Weighted clusters for the spin-1/2 ring-exchange model on a five-coordinated hexagonal net, J = (1, 1, 1), K = 0.05

Spins 1/2 sit on an infinite five-coordinated hexagonal net. Its 3D cell has six sites (A1 to A6), and A1(1,1,0) is A1 shifted by (1,1,0) cells. Each cell's 15 bonds form three symmetry classes:
class 1, J₁ = 1: A1–A1(1,1,0), A2–A2(1,0,0), A3–A3(1,0,0), A4–A4(0,1,0), A5–A5(0,1,0), A6–A6(1,1,0) (making chains)
class 2, J₂ = 1: A1–A6(0,0,1), A2–A3, A4–A5 (making dimers)
class 3, J₃ = 1: A1–A2, A1–A2(0,1,0), A3–A4, A3–A4(−1,−1,0), A5–A6, A5–A6(1,0,0) (making chains)
H = Σ J Sᵢ·Sⱼ + K Σ R counts each bond once, with K = 0.05 and ħ = 1. Each cell has a term R on the rings A1–A1(1,1,0)–A2(1,1,0)–A2(0,1,0), A3–A3(1,0,0)–A4(0,−1,0)–A4 and A5–A5(0,1,0)–A6(1,1,0)–A6. It is the cyclic permutation of the four spins plus its inverse. Bound the ground-state energy per site, e.

Bounds are rounded outwards (lower ones down, upper ones up). Unless stated otherwise, gaps and percentages come from the printed numbers.

Let c₁, c₂, c₃ be the means of ⟨S·S⟩ over each class and r that of ⟨R⟩ over the rings. Then e = c₁ + 0.5 c₂ + c₃ + 0.025 r. One bond has S·S = −3/4, 1/4 at total spin 0, 1, with levels −0.75, 0.25. R lies between −2 and 2. Term by term, e ≥ −(5/2) × 0.75 − (1/2) × 0.1 = −1.9250.

Any state bounds e from above. These repeat a unit along the given cell vectors, perhaps with commuting or disjoint gates on top, so that interval arithmetic can evaluate them on the infinite lattice.
optimized unit | repeated by | e ≤
24 unentangled spins | (2,0,0) (1,0,−1) (0,2,0) | −0.5517
one 16-site and one 8-site cluster | (2,0,0) (0,2,0) (0,0,1) | −0.6372
one 16-site and one 8-site cluster joined by six 4-site gates | (2,0,0) (0,2,0) (0,0,1) | −0.6830

For Anderson's cluster bound, spread one cell's total couplings, 6 for c₁, 3 for c₂, 6 for c₃ and 0.15 for r, over the matching terms in a cluster, to make an operator W. Averaged over its symmetry copies, ⟨W⟩ = 6e in the ground state, so e ≥ λ/6 for its lowest eigenvalue λ. The weights can be tuned, and other terms added with weights that cancel over equivalent places, since neither changes that average. These are five of 38 clusters tried with tuned weights, each the best trade-off of bound and simplicity in its size range, except IV, picked as a weaker contrast:
I, A1 with its five neighbours and two further sites: A1, A6(0,0,1), A2, A2(0,1,0), A1(1,1,0), A1(−1,−1,0), A2(−1,0,0), A2(1,1,0)
II, A1 with its five neighbours and four further sites: A1, A6(0,0,1), A2, A2(0,1,0), A1(1,1,0), A1(−1,−1,0), A2(−1,0,0), A2(1,1,0), A3, A3(0,1,0)
III, A1 with its five neighbours and six further sites: A1, A6(0,0,1), A2, A2(0,1,0), A1(1,1,0), A1(−1,−1,0), A2(−1,0,0), A2(1,1,0), A6(1,1,1), A6(−1,−1,1), A5(0,0,1), A5(−1,0,1)
IV, a square with eight of its twelve neighbours: A1, A6(0,0,1), A6(1,1,1), A1(1,1,0), A2(0,1,0), A5(0,0,1), A2(1,1,0), A5(0,1,1), A1(−1,−1,0), A6(−1,−1,1), A1(2,2,0), A6(2,2,1)
V, a class-2 bond with its eight neighbours and four further sites: A1, A6(0,0,1), A1(1,1,0), A1(−1,−1,0), A6(1,1,1), A6(−1,−1,1), A2, A2(0,1,0), A5(0,0,1), A5(−1,0,1), A2(−1,0,0), A2(1,1,0), A5(0,1,1), A5(−1,−1,1)

The table has certified lower bounds on e, with the number of free weights in brackets. The gap is from a row's best bound to the best trial state's energy, relative to 0.6893, that state's depth below the infinite-temperature energy 0.00625.
cluster | sites | bonds by class | equal weights | tuned weights | added pair terms | added four-site terms | gap | seconds
I | 8 | 4+1+4 | −1.0038 | −0.8711 (2) | −0.8710 (3) | none free | 27% | 0.3
II | 10 | 4+3+4 | −0.9937 | −0.8711 (3) | −0.8148 (9) | −0.8123 (27) | 19% | 1
III | 12 | 6+3+6 | −0.9382 | −0.8589 (5) | −0.8110 (17) | not run | 19% | 1
IV | 12 | 8+4+4 | −1.0246 | −0.9302 (3) | −0.9292 (4) | −0.9283 (14) | 36% | 1
V | 14 | 8+3+8 | −0.9704 | −0.8579 (3) | −0.8096 (8) | not run | 18% | 2
On V, tuned weights close 39% of the gap from −0.9704 and added pair terms 17%. The 10 sites of II beat the 12 of IV by 0.116.

Number the sites of III from 1 to 12. Each row's terms share its weight evenly.
for | terms | equal weight | mean in a ground state of that W | tuned weight
c₁ | 1–5, 1–6 | 2 | −0.303 | 3.4
c₁ | 2–9, 2–10 | 2 | −0.307 | 2.2
c₁ | 3–7, 4–8 | 2 | −0.559 | 0.4
c₂ | 1–2 | 1 | −0.278 | 2.7
c₂ | 5–9, 6–10 | 2 | −0.504 | 0.3
c₃ | 1–3, 1–4 | 2 | −0.327 | 3.3
c₃ | 2–11, 2–12 | 2 | −0.371 | 2.2
c₃ | 5–8, 6–7 | 2 | −0.345 | 0.5
r | 1–5–8–4, 6–1–3–7 | 0.15 | 0.553 | 0.15
Equal weights let c₁ be −0.559 on 3–7 but −0.303 on the equivalent 1–5. Tuning gives these two terms the weights 0.20 and 1.7, and both means become −0.344 in a mixture of the tuned W's lowest states. For total Sᶻ = 0, 1, 2, 3, 4, W's lowest levels are −5.1534, −5.1534, −4.9595, −4.6376, −4.1231, and no other sector goes below the least of them. With these rounded weights, interval Cholesky factorization proves W ≥ −5.1534, so e ≥ −0.8589.

That optimum still tells apart operators that the lattice makes equivalent. Added terms equalize the sets (a), (b) and (c) in turn, each the best of up to four tried, using five of the twelve further free weights.
set | added terms | mean just before its turn | weight
(a) | S·S on 3–11, 4–12 | −0.305 | −0.6
(a) | S·S on 7–12, 8–11 | 0.237 | 0.6
(b) | S·S on 2–7, 2–8 | −0.052 | 0.8
(b) | S·S on 3–10, 4–9 | −0.236 | −0.4
(b) | S·S on 5–11, 6–12 | −0.153 | −0.4
(c) | S·S on 1–7, 1–8 | 0.211 | −0.5
(c) | S·S on 3–6, 4–5 | 0.221 | 0.4
(c) | S·S on 9–11, 10–12 | 0.218 | 0.1
The nine earlier weights are now 2.1, 3.6, 0.3, 2.8, 0.2, 2.1, 3.6, 0.3, 0.15. With this rounding, W ≥ −4.8706, so e ≥ −0.8118, a gain of 0.0471. With unrounded weights, the three steps bring 73.6%, 25.6% and 0.8% of the gain. The table's −0.8110 comes from a separate certificate, with all 17 free weights tuned to seven decimals.

The best lower bound is the table's entry for V with added pair terms, whose certificate isn't printed. So −0.8096 ≤ e ≤ −0.6830, which is 0.1313 to 0.2579 below the unentangled state's −0.5517. Diagonalizing 18 sites with periods (1,2,0) (1,1,−1) (1,−1,0) gives an uncertified −0.6050, which the upper bound rules out for the infinite lattice.
uncertified mean | optimum of cluster V | best trial state | difference × coefficient in e
c₁ | −0.3564 | −0.3265 | 0.0299
c₂ | −0.2887 | −0.2472 | 0.0208
c₃ | −0.3134 | −0.2355 | 0.0779
r | 0.1884 | 0.1043 | −0.0021
The last column adds up to 0.1265, which differs from cluster V's gap of 0.1266 owing to rounding.

Retuning cluster III, without added terms, at other values of K gives these bounds, beside its uncertified means:
K | e ≥ | c₁ | c₂ | c₃ | r
−0.55 | −1.0494 | −0.33 | −0.24 | −0.33 | 0.96
−0.35 | −0.9626 | −0.34 | −0.28 | −0.34 | 0.76
−0.15 | −0.8974 | −0.35 | −0.32 | −0.35 | 0.54
0.25 | −0.8669 | −0.31 | −0.38 | −0.32 | −0.36
0.45 | −0.9328 | −0.27 | −0.34 | −0.28 | −0.94
0.85 | −1.1716 | −0.25 | −0.20 | −0.25 | −1.33
Used as a trial state at another K, the original ground state has energy e + (0.5 r)(K − 0.05), which can't be below that row's bound. Since e ≤ −0.6830, K = 0.85 gives r ≥ (−1.1716 + 0.6830)/0.4 ≥ −1.222 and K = −0.55 gives r ≤ (−1.0494 + 0.6830)/(−0.3) ≤ 1.222.